28 strictly correlated electrons in a Gaussian cloud with a dome-shaped core

In continuous three-dimensional space, 28 electrons have a density ρ that is the sum of a part ∝ (1 − r²/4) for r < 2, holding 4, and a part ∝ exp(−r²/9), holding 24. Pairs at distance d repel with w = 1/d. V is the least mean repulsion of any plan, a joint distribution of the 28 positions with density ρ.

Bounds on V are rounded outwards (lower ones down, upper ones up), and percentages come from the printed numbers unless stated otherwise. Each ⟨1/r⟩_k is rounded up.

A simple plan puts electron k in the k-th concentric shell of unit charge, in a random direction. By Newton's theorem it sees the inner ones as central charges, so V ≤ Σ(k − 1)⟨1/r⟩_k ≤ 1·1.06 + 2·0.867 + 3·0.759 + 4·0.683 + 5·0.624 + 6·0.575 + 7·0.529 + 8·0.484 + 9·0.445 + 10·0.414 + 11·0.388 + 12·0.366 + 13·0.347 + 14·0.330 + 15·0.314 + 16·0.300 + 17·0.287 + 18·0.274 + 19·0.262 + 20·0.250 + 21·0.239 + 22·0.227 + 23·0.216 + 24·0.204 + 25·0.190 + 26·0.175 + 27·0.149 ≤ 110.4.

Upper bounds. The mean number N(r) within r is 1, 2, … at r = 0.828, 1.06, 1.24, 1.40, 1.54, 1.67, 1.81, 1.98, 2.16, 2.34, 2.50, 2.66, 2.81, 2.96, 3.11, 3.26, 3.42, 3.58, 3.74, 3.91, 4.10, 4.30, 4.52, 4.78, 5.08, 5.48, 6.08. Cut ρ into 2800 thin shells of equal weight, deal them into 100 equally likely configurations, optimize each one's angles and rotate it at random. Placing electrons at N(r) = t, 1 + t, 2 + t, … for 0 < t < 1 gives V ≤ 100.042, the zigzag t, 2 − t, 2 + t, 4 − t, 4 + t, … gives 99.988, and annealing the deal gives 99.958 (26 s).

Lower bounds. Suppose w ≥ g = u(r) + u(r′) + Σ_{l≤L} K_l(r, r′) P_l(cos θ) at all radii and mutual angles θ, where each kernel K_l is positive semidefinite. Summed over all pairs and self-pairs, its term is a sum of squared multipole moments, which average at least those of ρ (zero for l > 0). So V ≥ 27∫ρu + ½∬ρρK₀ − ½Σ∫ρK_l(r, r). A semidefinite program finds g in 22 radial splines, and interval arithmetic checks it everywhere, lowering it slightly where needed. Gaps to the best plan are relative to its repulsion:
L | unknowns | V ≥ | gap | time | g at r = r′ = 3
0 | 253 | 70.549 | 29% | 5 s | 0.167
1 | 506 | 92.234 | 7.7% | 10 s | 0.236 + 0.110 cos θ
2 | 759 | 96.936 | 3.0% | 14 s | 0.257 + 0.141 cos θ + 0.050 P₂
3 | 1012 | 99.096 | 0.86% | 15 s | 0.273 + 0.168 cos θ + 0.083 P₂ + 0.032 P₃
4 | 1265 | 99.657 | 0.30% | 20 s | 0.280 + 0.184 cos θ + 0.104 P₂ + 0.049 P₃ + 0.015 P₄
6 | 1771 | 99.842 | 0.12% | 29 s | 0.286 + 0.198 cos θ + 0.123 P₂ + 0.067 P₃ + 0.030 P₄ + 0.010 P₅ + 0.002 P₆
8 | 2277 | 99.849 | 0.11% | 46 s | 0.286 + 0.197 cos θ + 0.122 P₂ + 0.066 P₃ + 0.029 P₄ + 0.010 P₅ + 0.001 P₆
Terms of g under 0.0005 in size are left out.

So 99.849 ≤ V ≤ 99.958. What follows is uncertified. In the best plan, multipole fluctuations account for 3% of the unrounded gap (l = 1), 5% (l = 2), 3% (l = 3), 3% (l = 4), 3% (l = 5) and 3% (l = 6). The rest is any other l, w − g on the plan's pairs, and discretization.

The bound's derivative approximates the Kantorovich potential v = δV/δρ; a trap −v would balance the repulsion. The last three columns are averages over the best plan, for an electron at r and for the count within r:
r | N(r) | ρ | v − v(7.3) | r² × outward force | distance to nearest neighbour | count's variance
0.47 | 0.19 | 0.44 | 7.46 | 0.17 | 1.5 | 0.2
0.69 | 0.59 | 0.41 | 7.25 | 0.52 | 1.4 | 0.2
1.3 | 3.36 | 0.30 | 6.40 | 2.71 | 1.5 | 0.7
1.8 | 6.90 | 0.17 | 5.56 | 5.48 | 1.6 | 0.9
2.3 | 9.79 | 0.089 | 4.74 | 8.54 | 1.9 | 0.5
2.7 | 12.28 | 0.071 | 4.12 | 10.98 | 2.1 | 0.9
3.2 | 15.59 | 0.051 | 3.41 | 13.88 | 2.3 | 0.9
3.7 | 18.76 | 0.035 | 2.77 | 16.40 | 2.6 | 0.9
4.2 | 21.51 | 0.022 | 2.21 | 18.53 | 2.9 | 0.6
4.9 | 24.43 | 0.011 | 1.54 | 20.76 | 3.3 | 1.3
6.5 | 27.41 | 0.0015 | 0.412 | 23.89 | 4.3 | 0.2
7.3 | 27.81 | 0.00043 | 0 | 24.68 | 4.9 | 0.2

How closely the rounded series for g follow w at r = r′ = 3:
θ | w | L = 1 | L = 2 | L = 4 | L = 8
15° | 1.277 | 0.342 | 0.438 | 0.601 | 0.665
30° | 0.644 | 0.331 | 0.410 | 0.521 | 0.552
45° | 0.436 | 0.314 | 0.369 | 0.421 | 0.428
60° | 0.333 | 0.291 | 0.321 | 0.333 | 0.333
75° | 0.274 | 0.264 | 0.274 | 0.271 | 0.273
90° | 0.236 | 0.236 | 0.232 | 0.234 | 0.236
105° | 0.210 | 0.208 | 0.201 | 0.210 | 0.210
120° | 0.192 | 0.181 | 0.180 | 0.192 | 0.192
150° | 0.173 | 0.141 | 0.166 | 0.170 | 0.173
180° | 0.167 | 0.126 | 0.166 | 0.166 | 0.165

Each program's dual is a relaxed pair distribution. In any plan 28 + 2⟨Σ_{i<j} P_l(cos θ)⟩ is a mean square, but these distributions need to keep it nonnegative only for l ≤ L:
l | L = 1 | L = 2 | L = 4 | L = 8 | plan
1 | 0.1 | 0.1 | 0.03 | 0.04 | 0.1
2 | −344 | 0.3 | 1.1 | 1.0 | 1.3
3 | 68 | −352 | 0.7 | 1.7 | 1.6
4 | 299 | 269 | 6 | 4 | 7
5 | −20 | 18 | −158 | 18 | 14
6 | −187 | 255 | 188 | 9 | 16